Inner projections for two electrons on a 4-sphere

Two electrons on the surface of a 4-sphere in ℝ⁵ have H = −½(∇₁² + ∇₂²) + V, with V = 2/r along the chord r, for unit radius. For a radius of 2 bohr the energy is E/4 hartree. E is the second level of symmetry ³D°, whose states are functions of r times (x₁y₂ − x₂y₁)(z₁ + z₂) + (x₁z₂ − x₂z₁)(y₁ + y₂).

Bounds are rounded outwards (lower ones down, upper ones up). Gaps come from the printed numbers.

Write the state as f(r) times the free state with orbital momenta 1 and 2. On f, H = 7 + K + V, and means ⟨…⟩ have the weight r⁵(4 − r²)³ on [0, 2]. Here Krᵏ = ¼k(k + 12) rᵏ − k(k + 4) rᵏ⁻², so Kr = −5/r + (13/4)r and Kr² = −12 + 7r². Its levels are 0, 7, 16, 27, … ⟨Krᵏ⟩ = 0 and ⟨r⟩ = 1280/1001 give ⟨r⁻¹⟩ = 64/77, ⟨r²⟩ = 12/7, ⟨r³⟩ = 1024/429, ⟨r⁴⟩ = 24/7 and ⟨r⁵⟩ = 12288/2431.

Schwarz's inequality gives V ≥ |g⟩⟨g|/⟨g²/V⟩ for any g. Choosing g = (K − ε)f makes this weaker repulsion solvable: it lifts as many of K's levels above ε as the quadratic form G = ⟨fg⟩ + ⟨g²/V⟩ has negative directions. Try f = 1 − (7/12)r², with Kf = 7 − (49/12)r² and 1/V = r/2:
⟨f²⟩ = ⟨1 − (7/6)r² + (49/144)r⁴⟩ = 1 − 2 + 7/6 = 1/6
⟨rf²⟩ = ⟨r − (7/6)r³ + (49/144)r⁵⟩ = 1280/1001 − 3584/1287 + 12544/7293 = 32768/153153.
So G = (16384/153153)(ε − 7)² − (1/6)(ε − 7), negative from 7.000 to 8.558. Hence E − 7 ≥ 8.557.

At ε = 8.788, one of two levels must be lifted:
f = 1 + 0.8975r − 1.233r²
g = −4.4875/r + 6.008 − 4.970355r + 2.204604r²
⟨fg⟩ ≈ −0.670490
⟨g²/V⟩ ≈ 0.670392.
G ≈ −0.000098 < 0, so E − 7 ≥ 8.788. Bazley's projection on 2, 3, 4, 8 and 16 of K's eigenfunctions gives 8.653, 8.764, 8.786, 8.79820 and 8.799030.

Building f from the first n of 1, r, r², …, with Rayleigh–Ritz in the same, encloses E − 7. Gaps are relative to V's shift of this level, about 1.80.
n | lower | upper | gap | time
3 | 8.788 | 8.801 | 0.72% | 20 ms
4 | 8.799042 | 8.799082 | 0.0022% | 20 ms
6 | 8.7990786948 | 8.7990787026 | 4.3×10⁻⁷% | 30 ms
So 15.7990786948 ≤ E ≤ 15.7990787026.